13 repelling beads joined by 21 springs

Classical beads a to m move in three dimensions. Each of the springs ab, ai, aj, bc, bk, bm, cd, de, dk, ef, el, em, fg, gh, gl, hi, hj, hm, jk, jl, kl has the energy r²/2, and each of the 78 pairs of beads adds 1/r, r being their distance. Springs can cross. Enclose the lowest energy E₀.

Bounds are rounded outwards (lower ones down, upper ones up), the best c down, and energies in other dimensions up. Gaps come from the printed bounds.

For any w > 0, 1/r ≥ m(w) − wr²/2 with m = (3/2)w^(1/3), and equality at w = 1/r³. Giving each pair a weight w leaves Σ m(w) plus a quadratic form in the positions, with the matrix Ω = L − L(w), where L is the springs' graph Laplacian and L(w) that of the weights. So Ω ⪰ 0 proves E₀ ≥ Σ m(w).

Equal weights. The degrees are 3, 4, 2, 3, 4, 2, 3, 4, 2, 4, 4, 4, 3, and det(λ − L) = λ(λ − 1)²(λ − 2)(λ − 4)³(λ² − 8λ + 13)(λ² − 9λ + 17)². Its lowest nonzero root, 1, must cover the eigenvalue 13w of L(w), so w = 0.07692 (rounded down) and E₀ ≥ 49.75.

Paths. There are 21, 36, 18, 3 pairs at graph distances D = 1, 2, 3, 4. Try w = c/D³. By Cauchy–Schwarz a pair's r² is at most D times the sum of r² along a shortest path, so it loads each spring there by c/D², shared equally among such paths. The loads, divided by c, are
bm em hm: 1 + 5/4 + 3/9 + (2/5)/16 = 2.6083
ab de gh: 1 + 4/4 + (17/6)/9 + (3/5)/16 = 2.3523
bk el hj: 1 + 4/4 + (11/6)/9 + (2/5)/16 = 2.2287
bc ef hi: 1 + 3/4 + (10/3)/9 + (3/5)/16 = 2.1579
aj dk gl: 1 + 3/4 + (5/2)/9 + (4/5)/16 = 2.0778
jk jl kl: 1 + 3/4 + (13/6)/9 + (2/5)/16 = 2.0157
ai cd fg: 1 + 2/4 + (7/3)/9 + (4/5)/16 = 1.8093
Loads up to 1 keep Ω ⪰ 0, so c ≈ 0.3834. The unrounded c gives m ≈ 1.0897, 0.5448, 0.3632, 0.2724 and E₀ ≥ 49.85. Testing Ω directly allows c = 0.5486, for 56.17.

Free weights. E is convex in the Gram matrix of the beads, so its minimum in 12 dimensions is easy to find, and its unrounded distances give the best w, here rounded down.
pairs | D | r | w | m
ab de gh | 1 | 1.490 | 0.302 | 1.0064
ai cd fg | 1 | 1.266 | 0.492 | 1.1842
aj dk gl | 1 | 1.323 | 0.432 | 1.1339
bc ef hi | 1 | 1.389 | 0.373 | 1.0798
bk el hj | 1 | 1.316 | 0.438 | 1.1392
bm em hm | 1 | 1.457 | 0.323 | 1.0292
jk jl kl | 1 | 1.283 | 0.473 | 1.1687
ac df gi | 2 | 2.842 | 0.0435 | 0.5275
ah bd eg | 2 | 1.749 | 0.186 | 0.8562
ak dl gj | 2 | 2.020 | 0.121 | 0.7419
al dj gk | 2 | 2.499 | 0.064 | 0.6000
am dm gm | 2 | 2.036 | 0.118 | 0.7357
be bh eh | 2 | 2.251 | 0.0876 | 0.6662
bi ce fh | 2 | 2.514 | 0.0629 | 0.5965
bj ek hl | 2 | 1.737 | 0.19 | 0.8623
bl ej hk | 2 | 2.245 | 0.0884 | 0.6682
ck fl ij | 2 | 1.842 | 0.16 | 0.8143
cm fm im | 2 | 2.336 | 0.0784 | 0.6420
jm km lm | 2 | 1.827 | 0.163 | 0.8194
ad ag dg | 3 | 3.036 | 0.0357 | 0.4939
ae bg dh | 3 | 3.072 | 0.0345 | 0.4883
bf ch ei | 3 | 3.470 | 0.0239 | 0.4321
cf ci fi | 3 | 3.901 | 0.0168 | 0.3842
cj fk il | 3 | 2.870 | 0.0422 | 0.5222
cl fj ik | 3 | 2.922 | 0.04 | 0.5130
af cg di | 4 | 3.908 | 0.0167 | 0.3834
Ω has the diagonal 1.119, 1.803, 0.634, 1.119, 1.803, 0.634, 1.119, 1.803, 0.634, 1.315, 1.315, 1.315, 0.953, and exact elimination finds only the positive pivots 1.12, 1.37, 0.369, 0.612, 1.19, 0.349, 0.578, 0.916, 0.155, 0.02, 0.02, 0.005. So E₀ ≥ 58.466. Weights of 14 digits (0.01 s) give 58.502623, and with the best of 150 descents in 3D,
58.502623 ≤ E₀ ≤ 58.502624.

Relative to the upper bound, the gap is 15% with equal weights, 15% with paths, 4.0% with the best c and under 0.0001% with free weights. The relaxed optimum spans 3 dimensions (numerically), with Σx² = 15.6, 15.6, 3.05 along its principal axes. The best energies found in 1D (83.0776) and in 2D (60.3130) obey the same bound.